Intermediate Hamiltonians for the exponential well

In the continuum in three dimensions, H = −∇² + V(r) (ħ = 1, mass ½), with V(r) = −400e^(−r). Bound the lowest level E with ℓ = 2 and with ℓ = 3, by splitting off a solvable Coulomb Hamiltonian H₀ and projecting the rest on N functions. Errors, in brackets, are relative to the binding energy.

Bounds are rounded outwards (lower ones down, upper ones up), and the Sturmians' κ and Z in the safe direction. Errors come from the printed numbers; those marked "under" are worst cases, rounded up.

Write H = H₀ + W with W > 0. By Cauchy–Schwarz, W ≥ Σ|i⟩(B⁻¹)ᵢⱼ⟨j| for any N functions, where Bᵢⱼ = ⟨i|1/W|j⟩. Bazley takes H₀'s lowest eigenstates, so the levels are bounded below by those of an N×N matrix, but capped at the first level of H₀ that is left out. Ritz's upper bound uses ⟨i|W|j⟩ in place of B⁻¹. Integrals and eigenvalues are enclosed in interval arithmetic, and errors are measured from the middle of a validated node count's interval. The tables give that matrix's lowest eigenvalue (the lower end of its enclosure), the cap, and the resulting bounds.

For ℓ = 2, −201.187124 < E < −201.187123, and the next level is between −152.792 and −152.791. The base potential −156/r leaves W = 156/r − 400e^(−r). H₀'s levels begin −676, −380.25 and −243.36, and its first two reduced radial functions are r³e^(−26r) and (1 − 13r/2)r³e^(−39r/2). In the first, ⟨1/W⟩ ≈ 0.0013239363, whose inverse 755.323 replaces ⟨W⟩ ≈ 1001.93. For N = 2, with normalized functions, B ≈ [[0.001323936, −0.0007070066], [−0.0007070066, 0.004308426]] and B⁻¹ ≈ [[827.871, 135.853], [135.853, 254.397]].
N | matrix's lowest | cap | lower | Ritz | lower, next level
1 | 79.3 | −380.25 | −381 (89%) | 326 (262%) | −381 (149%)
2 | −181.3 | −243.36 | −244 (21%) | −143 (29%) | −244 (60%)
3 | −202.65 | −169 | −202.7 (0.75%) | −199.2 (0.99%) | −169 (11%)
4 | −201.4503 | −6084/49 | −201.46 (0.14%) | −201.07 (0.058%) | −154.5 (1.1%)
6 | −201.2211 | −676/9 | −201.222 (0.017%) | −201.177 (0.0050%) | −153.16 (0.24%)
The cap sets the lower bound on E at N = 1 and 2.

The deeper base −230/r, tuned for N = 6, has the levels −13225/9, −826.5625 and −529. In its lowest state, ⟨1/W⟩ ≈ 0.000475224, whose inverse 2104.27 replaces ⟨W⟩ ≈ 2573.58. For N = 2, with normalized functions, B ≈ [[0.000475224, −0.000188691], [−0.000188691, 0.00112835]] and B⁻¹ ≈ [[2253.93, 376.919], [376.919, 949.281]].
N | matrix's lowest | cap | lower | Ritz | lower, next level
1 | 634.8 | −826.5625 | −827 (311%) | 1105 (649%) | −827 (441%)
2 | −47.9 | −529 | −529 (163%) | 22 (111%) | −529 (246%)
3 | −176.5 | −13225/36 | −368 (83%) | −160 (20%) | −368 (141%)
4 | −199.86 | −13225/49 | −270 (34%) | −197.7 (1.7%) | −270 (77%)
6 | −201.1871640 | −13225/81 | −201.187164 (0.000020%) | −201.187053 (0.000035%) | −164 (7.3%)
The cap sets the lower bound on E at N = 1, 2, 3 and 4.

Bound Coulomb states are not complete, but the Sturmians Sₙ, which are r³ e^(−κr) times Laguerre polynomials orthonormal in the weight 1/r, are. With a base −Z/r, they make H₀ + κ² diagonal, with entries 2κ(n + 3) − Z for n = 0, 1, …. Projecting W on Sₙ/r then proves E ≥ −κ² if that diagonal plus B⁻¹ is positive, and no omitted entry is negative. Any Z ≥ 148 keeps W positive, and Z is taken about as large as the omitted entries allow. The Ritz column uses its own κ, at which −κ² is its result. For N = 1, κ = 19.5 and Z = 156 give the entries −39 and 0, and B⁻¹ ≈ 101.119 lifts the first to 62. For N = 2, κ = 15.6 and Z = 156 give the entries −62.4, −31.2 and 0. Then B ≈ [[0.01119063, −0.002909519], [−0.002909519, 0.01468628]], and the sum [[31.8132, 18.6647], [18.6647, 40.5885]] has determinant 940.
N | κ | Z | lower | Sturmian Ritz | time
1 | 19.5 | 156 | −381 (89%) | −151 (25%) | 60 ms
2 | 15.6 | 156 | −244 (21%) | −189 (6.1%) | 0.2 s
3 | 14.18465 | 170 | −201.205 (0.0089%) | −199.7 (0.74%) | 0.3 s
4 | 14.184106 | 198 | −201.1889 (0.00088%) | −201.164 (0.011%) | 0.4 s
From below, these Sturmians don't beat the best result with six bound states.

For ℓ = 3, −170.039027 < E < −170.039025, and the next level is between −128.9623 and −128.9622. With the base −156/r, H₀'s levels begin −380.25, −243.36 and −169, and its first two reduced radial functions are r⁴e^(−39r/2) and (1 − 39r/10)r⁴e^(−78r/5). In the first, ⟨1/W⟩ ≈ 0.00313287, whose inverse 319.196 replaces ⟨W⟩ ≈ 442.006. For N = 2, with normalized functions, B ≈ [[0.00313287, −0.00203693], [−0.00203693, 0.0111677]] and B⁻¹ ≈ [[362.142, 66.0529], [66.0529, 101.592]].
N | matrix's lowest | cap | lower | Ritz | lower, next level
1 | −61.1 | −243.36 | −244 (43%) | 62 (136%) | −244 (89%)
2 | −170.414 | −169 | −170.42 (0.22%) | −149 (12%) | −169 (31%)
3 | −170.0582 | −6084/49 | −170.059 (0.012%) | −170.0355 (0.0021%) | −132.9 (3.1%)
4 | −170.04394 | −95.0625 | −170.0440 (0.0029%) | −170.0370 (0.0012%) | −130.0 (0.80%)
6 | −170.04163 | −60.84 | −170.0417 (0.0016%) | −170.03840 (0.00037%) | −129.008 (0.035%)
The cap sets the lower bound on E at N = 1.

The deeper base −260/r, tuned for N = 6, has the levels −4225/4, −676 and −4225/9. In its lowest state, ⟨1/W⟩ ≈ 0.000668770, whose inverse 1495.28 replaces ⟨W⟩ ≈ 1763.85. For N = 2, with normalized functions, B ≈ [[0.0006687695, −0.0002501294], [−0.0002501294, 0.001373417]] and B⁻¹ ≈ [[1604.58, 292.230], [292.230, 781.332]].
N | matrix's lowest | cap | lower | Ritz | lower, next level
1 | 439.0 | −676 | −676 (298%) | 708 (516%) | −676 (424%)
2 | −39.9 | −4225/9 | −470 (176%) | 13 (108%) | −470 (264%)
3 | −145.8 | −16900/49 | −345 (103%) | −132 (22%) | −345 (168%)
4 | −168.17 | −4225/16 | −265 (56%) | −166.2 (2.3%) | −265 (105%)
6 | −170.03902987 | −169 | −170.0390299 (under 3×10⁻⁶%) | −170.03889 (0.000080%) | −169 (31%)
The cap sets the lower bound on E at N = 1, 2, 3 and 4.

With Sturmians, the entries are 2κ(n + 4) − Z. For N = 1, κ = 15.6 and Z = 156 give the entries −31.2 and 0, and B⁻¹ ≈ 72.8531 lifts the first to 42. For N = 2, κ = 13.056 and Z = 156 give the entries −51.552, −25.44 and 0.672. Then B ≈ [[0.01643067, −0.006606495], [−0.006606495, 0.02457143]], and the sum [[16.6869, 18.3473], [18.3473, 20.1907]] has determinant 0.30.
N | κ | Z | lower | Sturmian Ritz | time
1 | 15.6 | 156 | −244 (43%) | −136 (20%) | 60 ms
2 | 13.056 | 156 | −170.46 (0.25%) | −163.8 (3.7%) | 0.2 s
3 | 13.04036 | 182 | −170.051 (0.0070%) | −169.67 (0.22%) | 0.3 s
4 | 13.039944 | 208 | −170.0402 (0.00069%) | −170.026 (0.0077%) | 0.4 s
From below, these Sturmians don't beat the best result with six bound states.